How much frustration a ferromagnet on a bond-depleted triangular lattice survives, J = (J₁, −1, −1)

Spins 1/2 sit on an infinite triangular lattice with 2/9 of its bonds removed. Its 2D cell has nine sites (A1, A2, B, C1 to C6), and C5(1,0) is C5 shifted by (1,0) cells. Each cell's 21 bonds form three symmetry classes:
class 1, J₁ > 0: C1–C4, C2–C3, C5–C6 (making dimers)
class 2, J₂ = −1: A1–C1, A1–C2, A1–C3, A1–C4, A1–C5(1,0), A1–C6(1,0), A2–C1(0,−1), A2–C2, A2–C3, A2–C4(0,−1), A2–C5, A2–C6 (making a connected net)
class 3, J₃ = −1: B–C1, B–C2, B–C3(−1,1), B–C4(−1,0), B–C5, B–C6(0,1) (making six-arm stars)
H = Σ J Sᵢ·Sⱼ counts each bond once, with ħ = 1. Bound J₁*, the largest J₁ at which the fully polarized state is a ground state.

Bounds are rounded outwards (lower ones down, upper ones up), and a tiny safety margin can shift even round values. Gaps come from the printed bounds.

Let p₁, p₂, p₃ average the singlet projector Π = 1/4 − S·S by class. A cell's energy exceeds the polarized state's by −3J₁p₁ + 12p₂ + 6p₃. Three spins obey aΠ₁₂ + bΠ₂₃ ≥ Π₁₃/(1/a + 1/b) for a, b > 0, like conductances in series. The path C1–A2(0,1)–C4 spans a class-1 bond. Sharing each ferromagnetic coupling among that path's symmetry copies gives 2 to each of its two class-2 bonds. So J₁* ≥ 1/(2 × 1/2) = 1.

To test a magnon, tilt the spins by small angles proportional to u = −1, 1, −7, −3, −9, 9, −3, −9, 9 on A1, A2, B, C1, C2, C3, C4, C5, C6, changing sign with each step along the second axis. A bond's Π is then proportional to (Δu)², and by class Σ(Δu)² is 2 × 18² = 648, 4 × 2² + 4 × 8² + 4 × 10² = 672 and 4 × 2² + 2 × 4² = 48. So J₁* ≤ (672 + 48)/648 = 10/9 < 1.112.

This optimized state lies below the polarized one for J₁ over its entry, by interval arithmetic.
state | J₁* ≤
one magnon, with Bloch phases (120°, −120°) per cell | 1.091
A search for compact bound states of two, three or four magnons found none that beats one magnon.

Spread the coefficients of −3J₁p₁ + 12p₂ + 6p₃ over a cluster to make an operator W, perhaps with added terms whose weights cancel over equivalent places. If W ≥ 0, then summing its symmetry copies shows that no state lies below the polarized one, so J₁* ≥ J₁. Here are three of 35 clusters tried with tuned weights, each the best trade-off of bound and simplicity in its size range:
I, a class-2 bond with two of its seven neighbours: A1, C1, C4, B
II, a class-1 bond with its four neighbours and two further sites: C1, C4, A1, A2(0,1), B, B(1,0), C1(1,0), C4(−1,0)
III, A1 with its six neighbours and three further sites: A1, C1, C2, C3, C4, C5(1,0), C6(1,0), B, B(1,0), B(1,−1)
The table has the best J₁ at which a search by Newton's method certified each, to 0.001, with the number of free weights in brackets.
cluster | sites | equal weights | tuned weights | added pair terms | added four-site terms | gap relative to 1.091 | seconds
I | 4 | 0.999 | 0.999 (1) | none free | none free | 8.4% | 0.2
II | 8 | 0.999 | 0.999 (1) | none free | none free | 8.4% | 0.9
III | 10 | 1.090 | none free | none free | none free | 0.092% | 0.1

At J₁ = 1.09, number the sites of III from 1 to 10 and share out these weights evenly:
Π, class 1, total −3.27: −3.27 over 2–5, 3–4, 6–7
Π, class 2, total 12: 12 over 1–2, 1–3, 1–4, 1–5, 1–6, 1–7
Π, class 3, total 6: 6 over 2–8, 3–8, 4–10, 5–9, 6–9, 7–10
Interval Cholesky factorization proves W ≥ 0.00061 outside the polarized multiplet, where it vanishes, so J₁* ≥ 1.09.

So 1.090 ≤ J₁* ≤ 1.091. The two sides are only 0.001 apart.